Necessary and sufficient conditions for the well e^(−r²) + 20e^(−16r²) to bind in two dimensions

In the continuum in two dimensions, H = −∇² − g v(r) (ħ = 1, mass ½), with v(r) = e^(−r²) + 20e^(−16r²). For angular momenta m = 1, 2, 4, 5, 6, 7 and 10, bound the coupling at which the first bound state appears.

Bounds and their coefficients are rounded outwards (lower bounds down, sufficient couplings up). The table of lower bounds and the errors come from the printed numbers.

With t = ln r and λ = m, a sector binds exactly when some w(t), which stands for the radial function, has ∫(w′² + λ²w²) dt < g∫q w² dt, where q = r²v. Hölder's inequality and the sharp Sobolev inequality on the line then require g^p I(p) ≥ C(2λ)^(2p−1), with I(p) = ∫q^p dt and C = p^p Γ(p)²/((p − 1)^(p−1) Γ(2p)) (Glaser–Martin–Grosse–Thirring). p = 1 is Bargmann's condition.

I(1) = ∫ r(e^(−r²) + 20e^(−16r²)) dr = 9/8 = 1.125, so g ≥ 16λ/9
I(5/4) = ∫ r^(3/2) (e^(−r²) + 20e^(−16r²))^(5/4) dr ≈ 0.845279, so g ≥ 2.9495λ^(6/5)
I(3/2) = ∫ r²(e^(−r²) + 20e^(−16r²))^(3/2) dr ≈ 0.645944, so g ≥ 3.4175λ^(4/3)
I(2) = ∫ r³(e^(−r²) + 20e^(−16r²))² dr = 14409/36992 ≈ 0.389517, so g ≥ 3.7002λ^(3/2)
I(3) = ∫ r⁵(e^(−r²) + 20e^(−16r²))³ dr = 3168191/20699712 ≈ 0.153055, so g ≥ 3.6098λ^(5/3)
I(4) = ∫ r⁷(e^(−r²) + 20e^(−16r²))⁴ dr ≈ 0.0642112, so g ≥ 3.4086λ^(7/4)
I(6) = ∫ r¹¹(e^(−r²) + 20e^(−16r²))⁶ dr ≈ 0.0128077, so g ≥ 3.0845λ^(11/6)
p → ∞ is Hardy's bound. q peaks at r ≈ 0.266, where dq/dr = (2r − 2r³)e^(−r²) + (40r − 640r³)e^(−16r²) vanishes, and q ≤ 697/1335 gives g ≥ 1.9153λ².

The resulting lower bounds on g are:
m | p = 1 | 5/4 | 3/2 | 2 | 3 | 4 | 6 | ∞
1 | 1.77 | 2.94 | 3.41 | 3.70 | 3.60 | 3.40 | 3.08 | 1.91
2 | 3.55 | 6.77 | 8.61 | 10.4 | 11.46 | 11.46 | 10.99 | 7.66
4 | 7.11 | 15.5 | 21.6 | 29.6 | 36.3 | 38.5 | 39.1 | 30.6
5 | 8.88 | 20.3 | 29.2 | 41.3 | 52.7 | 56.9 | 58.9 | 47.8
6 | 10.6 | 25.3 | 37.2 | 54.3 | 71.5 | 78.4 | 82.3 | 68.9
7 | 12.4 | 30.4 | 45.7 | 68.5 | 92.4 | 102.6 | 109.2 | 93.8
10 | 17.7 | 46.7 | 73.6 | 117 | 167 | 191 | 210.1 | 191

Any trial w gives a sufficient coupling, the left side's integral over the right's. Calogero's has a kink at r = R, and the Sobolev optimizers are smooth.
m = 1: min(r/R, R/r) with R = 0.28 gives 2/0.39064, or 5.12. sech(ln(r/0.32)) gives (8/3)/0.689140, or 3.870.
m = 2: min(r/R, R/r)² with R = 0.27 gives 4/0.22886, or 17.5. sech²(ln(r/0.28)) gives (32/5)/0.530254, or 12.07.
m = 4: min(r/R, R/r)⁴ with R = 0.27 gives 8/0.12455, or 64.3. sech³(4 ln(r/0.26)/3) gives (512/35)/0.362156, or 40.40.
m = 5: min(r/R, R/r)⁵ with R = 0.27 gives 10/0.10114, or 98.9. sech⁵(ln(r/0.26)) gives (5120/231)/0.367461, or 60.32.
m = 6: min(r/R, R/r)⁶ with R = 0.27 gives 12/0.085032, or 141.2. sech⁵(6 ln(r/0.26)/5) gives (2048/77)/0.317205, or 83.850.
m = 7: min(r/R, R/r)⁷ with R = 0.27 gives 14/0.073299, or 191. sech⁵(7 ln(r/0.26)/5) gives (1024/33)/0.278603, or 111.379.
m = 10: min(r/R, R/r)¹⁰ with R = 0.27 gives 20/0.051744, or 387. sech⁸(5 ln(r/0.26)/4) gives (131072/2431)/0.248813, or 216.697.

A validated node count gives the true thresholds, and relative errors are measured from the middle of its interval. The table has them for the better upper bound and for the best finite p above. Its last columns share out the latter's loss, unless that is negligible, between the two inequalities, in the true state (uncertified).
m | between | upper bound's error | p | its error | Hölder's share | Sobolev's
1 | 3.8227 and 3.8228 | 1.2% | 2 | 3.2% | 73% | 27%
2 | 11.930 and 11.931 | 1.2% | 4 | 3.9% | 78% | 22%
4 | 40.240 and 40.241 | 0.40% | 6 | 2.8% | 77% | 23%
5 | 60.126 and 60.127 | 0.32% | 6 | 2.0% | 88% | 12%
6 | 83.8051 and 83.8052 | 0.054% | 6 | 1.8% | 96% | 4%
7 | 111.2895 and 111.2896 | 0.080% | 6 | 1.9% | 96% | 4%
10 | 216.6544 and 216.6545 | 0.020% | 6 | 3.0% | 82% | 18%